Boundary terms in a cluster bound for the ionic t–V model on a chain with pentagons and three sites per cell at n = 1/2

Spinless fermions move on an infinite one-dimensional lattice with sites A, B and C in each cell. Each cell's bonds, with the far end's cell offset in brackets, are of three types:
  α: A–C
  β: B–C, B–A(1)
  γ: A–C(1)
Coordination numbers are 3 for A and C, and 2 for B.

  H = Σ_bonds [−t T_ij + V q_i q_j] + Σ_sites ε q_i,

with T_ij = c†_i c_j + h.c. and q_i = n_i − ½. Here t = 1 and V = −1; ε = 0.25 on A and C; ε = −0.25 on B. There are n = 1/2 fermions per site, or 3/2 per cell, and e is the ground-state energy per site.

Take the cluster B0 A1 B1 C1 A2 B2 C2, with sites numbered 1 to 7 in that order. Sites are named by position, so B1 is site B of cell 1. Which equalities between the means of equivalent operators raise its lower bound on e most, once the weights of H's own terms are optimized?

Bounds are rounded outwards (lower ones down, upper ones up). Gaps and percentages come from the printed numbers.

Averaging a ground state over the lattice's symmetries keeps its energy and gives equivalent terms equal means. The equivalent sites are A ~ C. So if a cluster operator h has the same total coefficient, for each type of term, as one cell of H − μ Σ q_i, then 3e = ⟨h⟩, which is at least the lowest level λ of h over all sectors of particle number. Each bound has its own best μ, and a cluster's means refer to a mixture of the lowest states of h with the right density. The cluster has the bonds α 24 57, β 12 34 35 67, γ 27. Equal weights give
  h = −0.5(T_12 + T_24 + T_34 + T_35 + T_57 + T_67) − T_27 − 0.5(q_1 q_2 + q_2 q_4 + q_3 q_4 + q_3 q_5 + q_5 q_7 + q_6 q_7) − q_2 q_7 + 0.125(q_2 + q_4 + q_5 + q_7) − (1/12)(q_1 + q_3 + q_6) − μ[0.5(q_2 + q_4 + q_5 + q_7) + (1/3)(q_1 + q_3 + q_6)],
and e ≥ −0.68051 at μ ≈ 0.06. The largest sector has 35 states. Some of the means that should agree are (uncertified)
  q_2 −0.031, q_4 −0.008;
  q_1 0.016, q_3 0.085;
  T_12 0.641, T_34 0.623.
The optimized weights, at μ = 0.07, round to
  h = −(T_24 + T_57)/2 − 1.15(T_12 + T_67)/2 − 0.85(T_34 + T_35)/2 − T_27 − (q_2 q_4 + q_5 q_7)/2 − 1.43(q_1 q_2 + q_6 q_7)/2 − 0.57(q_3 q_4 + q_3 q_5)/2 − q_2 q_7 + 0.19(q_2 + q_7)/2 + 0.17(q_4 + q_5)/2 − 0.28(q_1 + q_6)/2 − 0.04 q_3.
With 0, 1, 2, … fermions the lowest levels are about −1.02, −1.61, −1.82, −2.036, −2.037, −2.038, −1.56, −0.98. The proved minimum gives e ≥ −2.03797/3 ≥ −0.67933. A separate certificate, not shown, has less rounded coefficients, and its own minimum over all particle numbers gives −0.67890.

Upper bounds come from trial states. Uncorrelated sites, filled at random so as to minimize just the on-site terms, have energy −1/24. A Hartree–Fock state with about equal densities on equivalent sites gives e ≤ −0.61714. Matrix-product states of bond dimension 16, 40 and 100 give e ≤ −0.63013, −0.63300 and −0.63347. A gap is the distance from a lower bound to −0.63347, relative to the energy −1/24 + 0.63347 ≈ 0.59180 gained over the uncorrelated sites.

If operators F and G are equivalent in the lattice, a multiple of F − G may be added to h, and the best one forces ⟨F⟩ = ⟨G⟩. Below, operators are averaged over the permutations generated by (1 6)(2 7)(4 5). For the five types of operator whose means disagree most, among simple ones on up to three orbitals, imposing just the most violated relation gives
  T_14 − T_23, with mean 0.108: e ≥ −0.67751;
  q_3 T_24 − q_1 T_24, with mean 0.040: e ≥ −0.67749;
  q_2 T_34 − q_4 T_12, with mean 0.030: e ≥ −0.67792;
  q_2 T_13 − q_4 T_13, with mean 0.027: e ≥ −0.67821;
  q_1 T_34 − q_3 T_12, with mean 0.017: e ≥ −0.67850.
Each step below makes such trials and keeps the best, reoptimizing all coefficients. An arrow is a translation, and ~ another symmetry.
step | F | G | their sites | ⟨F⟩, ⟨G⟩ before | both after | lower bound | its rise as a share of the starting gap
1 | q_3 T_24 | q_1 T_24 | B1 A1 C1 ~ B0 A1 C1 | 0.038, −0.002 | 0.018 | −0.67749 | 3.1%
2 | q_2 T_14 | q_4 T_23 | A1 B0 C1 ~ C1 A1 B1 | −0.152, −0.162 | −0.157 | −0.67691 | 1.3%
3 | q_1 T_23 | q_3 T_14 | B0 A1 B1 ~ B1 B0 C1 | 0.108, 0.098 | 0.104 | −0.67663 | 0.6%
4 | T_14 | T_23 | B0 C1 ~ A1 B1 | 0.012, −0.005 | 0.009 | −0.67642 | 0.5%
5 | q_2 q_3 | q_1 q_4 | A1 B1 ~ B0 C1 | −0.011, −0.019 | −0.013 | −0.67621 | 0.5%
6 | q_4 T_12 | q_2 T_34 | C1 B0 A1 ~ A1 B1 C1 | −0.015, −0.018 | −0.017 | −0.67615 | 0.1%
7 | q_4 T_13 | q_2 T_13 | C1 B0 B1 ~ A1 B0 B1 | 0.009, 0.006 | 0.007 | −0.67610 | 0.1%

At step 2 the largest mismatch, 0.016 between T_14 and T_23, would have gained 0.00019, against 0.00058 for the one kept.

Optimizing the weights of H's terms imposes 4 relations and gives −0.67890. Whole families add to that:
family | more relations | lower bound | share of that gap closed
+ q_k T_ij | 6 | −0.67659 | 5.1%
+ T_ij | 1 | −0.67751 | 3.1%
+ q_k q_i q_j | 2 | −0.67778 | 2.5%
+ q_i q_j | 1 | −0.67882 | 0.2%
+ the families on up to two orbitals together | 2 | −0.67734 | 3.4%
+ the families on up to three orbitals together | 10 | −0.67609 | 6.2%
The single families' largest mismatches at the optimized weights are q_3 T_24 0.038 against q_1 T_24 −0.002; T_14 0.064 against T_23 −0.044; q_1 q_2 q_4 0.009 against q_2 q_3 q_4 −0.004; q_2 q_3 −0.012 against q_1 q_4 −0.017.
The last row took 0.1 s from a warm start, and the seven chosen relations reach 99.6% of its gain over their starting point.

The gap 0.04262 of the best bound splits among the terms of H by the difference of their uncertified means:
term | coefficient per site | mean in the bound | in the best trial state | part of the gap
q_i on A and C | 1/6 | −0.0258 | −0.0356 | −0.0016
q_i on B | −1/12 | 0.0517 | 0.0711 | −0.0016
T_ij on α bonds | −1/3 | 0.4226 | 0.4193 | 0.0011
q_i q_j on α bonds | −1/3 | −0.0221 | −0.0193 | −0.0009
T_ij on β bonds | −2/3 | 0.6232 | 0.5671 | 0.0374
q_i q_j on β bonds | −2/3 | −0.0824 | −0.0611 | −0.0142
T_ij on γ bonds | −1/3 | 0.5889 | 0.4897 | 0.0331
q_i q_j on γ bonds | −1/3 | −0.0686 | −0.0368 | −0.0106
These approximate parts add up to 0.0427.

Result: −0.67609 ≤ e ≤ −0.63347, a gap of 7.2%. The lower bound comes from adding the families on up to three orbitals together, by a separate certificate that is not shown. The best mean-field energy found, −0.61714, is too high by 0.01633 to 0.05895.